Torsional levels of 2-acetylpyridine

Let φ be the O–C–C–N dihedral angle of 2-acetylpyridine (SMILES CC(=O)c1ccccn1). In cm⁻¹, on 2π-periodic functions,

H = −F d²/dφ² + V, F = 0.537, V = 1748 + 1053 cos φ − 743 cos 2φ + 23 cos 3φ + 71 cos 4φ.

V was fitted to MP2/def2-TZVP energies along a relaxed scan (rms error 0.7 cm⁻¹), and F to the inverse reduced moment of inertia; the rounded numbers define H. Let E₀ < E₁ < … be the levels whose states are even in φ. Bound the ground level E₀ and the spacings above it, and find what they prove about the shape of 2-acetylpyridine. All claims are about this model, not about experiment.

Bounds, including derived ones, the tabulated min U and any figure marked "at least" or "at most", are rounded outwards (lower ones down, upper ones up). Percentages come from the printed numbers.

Between 0° and 180°, V peaks at 75° (2683.3). The well at 0° has V = 2152.0000 and V″ = 576.0000, so its harmonic quantum is √(2·0.537·576.0000) = 24.8722 and its harmonic ground level 2164.4361. The well at 180° has V = 0.0000 and V″ = 3096.000, so its harmonic quantum is √(2·0.537·3096.000) = 57.6637 and its harmonic ground level 28.8319.

For any S(φ), Barta's inequality with exp S gives E₀ ≥ min U, where U = V − 0.537(S″ + S′²). A cosine series S makes U a polynomial in cos φ, whose minimum is checked by Sturm's theorem.

S = −53.65 cos φ gives U ≈ 975.170 + 1024.190 cos φ + 29.830 cos 2φ + 23.000 cos 3φ + 71.000 cos 4φ, with the minimum 28.754 at 174°.

S = −68.637 cos φ − 3.73 cos 2φ gives a U with the minima 28.8973 at 83° and 28.8286 at 175°.

S = −61.1695323 cos φ + 0.3758035 cos 2φ + 0.99123587 cos 3φ gives a U with the minima 28.864620 at 168° and 28.864620 at 176°.

cosines in S | best min U found | distance to the upper bound 28.864628, relative to the zero-point energy 28.9 | time
1 | 28.75 | 0.40% | 90 ms
2 | 28.828 | 0.13% | 100 ms
3 | 28.864620 | 2.8×10⁻⁵% | 200 ms

Excited levels need another argument. Keep cos mφ for m ≤ M. Within the omitted waves H ≥ 0.537m², and only the first 4 of them couple back, so a finite matrix bounds every level from below. That floor passes E₂₀ only from m ≈ √(2165/0.537) = 63.5. The upper ends are Ritz values, and the results after this table use M = 80. Rows that would repeat the one above are left out.

M | E₀ | E₂₀ | time
30 | [28.864592, 28.864632] | [695, 2520] | 20 ms
40 | [28.864627, 28.864628] | [1136, 2347] | 40 ms
50 | [28.864627, 28.864628] | [1684, 2243] | 50 ms
60 | [28.864627, 28.864628] | [2057, 2165] | 70 ms
70 | [28.864627, 28.864628] | [2164.887283, 2164.887284] | 90 ms

In this table Barta's bound with 3 cosines is passed at M = 40. The lowest harmonic level, 28.8319, is too low by at least 0.032.

With E₁ in [144.5414, 144.5415], the spacing E₁ − E₀ is 115.67 to 115.68. The same truncation works in the other sector, where the bounds are subtracted before rounding. Among sin mφ, the lowest level is 57.787 to 57.788 above E₀. E₀ is about 2654.4 below the lowest peak, at 75°.

Which levels belong to the well at 0°? A Ritz vector's residual, over the certified distance to the neighbouring levels, bounds the error in any probability (Davis–Kahan), here by 3×10⁻⁵. The weights from 0° to 75°, with its symmetric images, are:

level | energy | weight
E₀ | [28.864627, 28.864628] | ≤ 0.001
E₁ | [144.5414, 144.5415] | ≤ 0.001
E₂ | [260.5173, 260.5174] | ≤ 0.001
E₁₇ | [1921.2879, 1921.2880] | ≤ 0.001
E₁₈ | [2019.6058, 2019.6059] | ≤ 0.001
E₁₉ | [2115.2966, 2115.2967] | ≤ 0.001
E₂₀ | [2164.887283, 2164.887284] | ≥ 0.999

The omitted levels, E₃ to E₁₆, have weights of at most 0.001. So E₂₀ is the first of these levels to lie mostly in that range, and it is below the well's rim, 2683.3. That conformer of 2-acetylpyridine is 2136.0 to 2136.1 cm⁻¹ above the ground level. Against the well at 180°, the minima alone would say 2152.00, and the harmonic levels 2135.60.

Gaps and ratios use the printed bounds unless stated. Intermediate decimals and uncertified values are each rounded from full precision.